Two-sided bounds on the ionization energies of trans-1,2-dichloroethylene

trans-1,2-Dichloroethylene, C₂H₂Cl₂, has the SMILES Cl/C=C/Cl, whose order numbers its heavy atoms. It is held planar, with these (y, z) in Å and their images under (y, z) → (−y, −z): Cl1 (−0.12, 2.13), C2 (0.43, 0.51), H on C2 (1.50, 0.39). Ĥ is the Coulomb Hamiltonian of 8 electrons (40 more are frozen) in 9 orbitals: 2bg² 9bu² 10ag² 3au² of Hartree–Fock (RHF) in cc-pVDZ, and the span of their 5 most occupied MP2 natural virtuals. Its rounded integrals define a finite-basis problem, not the continuum one. Energies are in eV, with totals counted from E(RHF) = −995.879 Eh. The Fock levels are 2bg −13.52, 9bu −12.80, 10ag −12.63, 3au −9.85, 3bg 5.71, 11ag 25.00, 10bu 25.18, 4au 26.31 and 4bg 26.33. Percentages are uncertified weights of vectors in excitations i → a of the RHF determinant (only the largest are listed).

ψ is the lowest of 1368 ¹Ag states (in C₂h). Bound the vertical ionization energies I₁ ≤ I₂ ≤ …, counted within each symmetry, to ²Au, ²Ag and ²Bu states of C₂H₂Cl₂⁺ in the same orbitals, with trial spaces of up to n + 1 holes and n particles (1h, 2h1p, …) and sharp floors under higher levels. Bounds are rounded outwards. Widths are taken from the printed bounds; other table entries, intermediate steps and diagnostics use unrounded values.

As exceptions, the intervals for I + ε and comparisons between bounds come from the printed numbers. In the tables, the Ritz value θ₁ is an upper bound, and so is rounded up.

A converged Temple bound fixes ψ's energy at −1.2781. Counted from there, Ritz values θ_j are upper bounds on I_j. Let W be the Gram matrix of their residuals, with W₁₁ = σ₁². Let β_m be level m + 1, rounded down after an untimed diagonalization and proved by a Cholesky factorization, so that I_(m+1) ≥ β_m. If θ_m < β_m, the eigenvalues of the m×m matrix θ_j δ_jk − W_jk/√((β_m − θ_j)(β_m − θ_k)) are lower bounds on I₁ to I_m (Lehmann; Temple for m = 1).

²Au has 1512 states, beginning with 97% 3au hole, 97% 2bg 3au → 3bg, 98% 9bu 10ag → 3bg and 97% 2bg 3au → 3bg, and β₁ = 21.62, β₂ = 21.89 and β₃ = 24.94. The bare 3au hole has θ = 9.853 + 1.278, and 3.8% of its variance is from 2h1p terms; its largest part is 13% 9bu 10ag 3au → 11ag 10bu. At 4h3p, θ₁ = 10.121, θ₂ = 21.630, W₁₁ = 0.9093, W₂₂ = 0.8173 and |W₁₂| = 0.1188. Temple gives I₁ ≥ 10.121 − 0.9093/(21.62 − 10.121) ≈ 10.04. For m = 2 the diagonal is 10.121 − 0.9093/11.769 = 10.04 and 21.630 − 0.8173/0.260 = 18.49, and the coupling 0.1188/√(11.769×0.260) = 0.0679, so I₁ ≥ 10.04 and I₂ ≥ 18.48.
space | size | ms | θ₁ | σ₁ | I₁ ≥ (m = 1) | I₁ ≥ (m = 2) | I₁ ≥ (m = 3) | I₂ without β₁
1h | 1 | 2 | 11.14 | 7.51 | 5.75 | – | – | –
2h1p | 21 | 7 | 10.98 | 7.29 | 5.98 | – | 4.46 | [7.51, 22.46]
3h2p | 156 | 9 | 10.14 | 1.31 | 9.98 | – | 7.32 | [10.16, 22.29]
4h3p | 546 | 28 | 10.121 | 0.954 | 10.041 | 10.042 | 10.059 | [21.38, 21.63]
5h4p | 1071 | 150 | 10.1133 | 0.114 | 10.1120 | 10.1120 | 10.1123 | [21.48, 21.63]
6h5p | 1407 | 320 | 10.1132 | 0.0539 | 10.1128 | 10.1129 | 10.1129 | [21.6207, 21.6216]
At 5h4p, m = 3 is 1.3 times as tight as Temple. At 3h2p, m = 3 is 18 times looser than Temple.

²Ag has 1512 states, beginning with 95% 10ag hole, 87% 9bu 3au → 3bg, 72% 9bu 3au → 3bg and 82% 2bg 10ag → 3bg, and β₁ = 18.75, β₂ = 22.65 and β₃ = 27.02. The bare 10ag hole has θ = 12.627 + 1.278, and 9.5% of its variance is from 2h1p terms; its largest part is 11% 10ag 3au² → 3bg². At 2h1p, Temple gives I₁ ≥ 13.486 − 6.814²/(18.75 − 13.486) ≈ 4.66.
space | size | ms | θ₁ | σ₁ | I₁ ≥ (m = 1) | I₁ ≥ (m = 2) | I₁ ≥ (m = 3)
1h | 1 | 4 | 13.91 | 7.34 | 2.79 | – | –
2h1p | 21 | 8 | 13.49 | 6.81 | 4.66 | 8.41 | 9.57
3h2p | 156 | 11 | 12.62 | 1.64 | 12.17 | 9.17 | 12.25
4h3p | 546 | 33 | 12.593 | 1.05 | 12.411 | 12.481 | 12.514
5h4p | 1071 | 150 | 12.5807 | 0.137 | 12.5775 | 12.5787 | 12.5793
6h5p | 1407 | 330 | 12.5806 | 0.0674 | 12.5797 | 12.5800 | 12.5802
At 4h3p, m = 3 is 2.3 times as tight as Temple. At 3h2p, m = 2 is 7.7 times looser than Temple.

²Bu has 1512 states, beginning with 95% 9bu hole, 89% 10ag 3au → 3bg, 76% 10ag 3au → 3bg and 84% 2bg 9bu → 3bg, and β₁ = 18.55, β₂ = 22.52 and β₃ = 27.47. The bare 9bu hole has θ = 12.799 + 1.278, and 10% of its variance is from 2h1p terms; its largest part is 11% 9bu 3au² → 3bg². At 2h1p, Temple gives I₁ ≥ 13.642 − 6.724²/(18.55 − 13.642) ≈ 4.43.
space | size | ms | θ₁ | σ₁ | I₁ ≥ (m = 1) | I₁ ≥ (m = 2) | I₁ ≥ (m = 3)
1h | 1 | 3 | 14.08 | 7.26 | 2.29 | – | –
2h1p | 21 | 7 | 13.65 | 6.72 | 4.43 | 8.27 | 10.12
3h2p | 156 | 8 | 12.80 | 1.65 | 12.31 | 8.83 | 12.46
4h3p | 546 | 25 | 12.771 | 1.03 | 12.588 | 12.662 | 12.698
5h4p | 1071 | 140 | 12.7594 | 0.140 | 12.7560 | 12.7574 | 12.7580
6h5p | 1407 | 320 | 12.7593 | 0.0644 | 12.7585 | 12.7588 | 12.7590
At 2h1p, m = 3 is 2.6 times as tight as Temple. At 3h2p, m = 2 is 8.1 times looser than Temple.

The best bounds, including those from β, compare with Koopmans' theorem (ε is the Fock level, as rounded) as follows, for the distinct tabulated levels enclosed to within 2 eV:
state | largest part | I | width/I | Koopmans' −ε | I + ε
1 ²Au | 97% 3au hole | [10.1129, 10.1132] | 0.0030% | 9.85 | [0.2629, 0.2632]
1 ²Ag | 95% 10ag hole | [12.5802, 12.5806] | 0.0032% | 12.63 | [−0.0498, −0.0494]
1 ²Bu | 95% 9bu hole | [12.7590, 12.7593] | 0.0024% | 12.80 | [−0.0410, −0.0407]
2 ²Au | 97% 2bg 3au → 3bg | [21.6207, 21.6216] | 0.0042% | – | –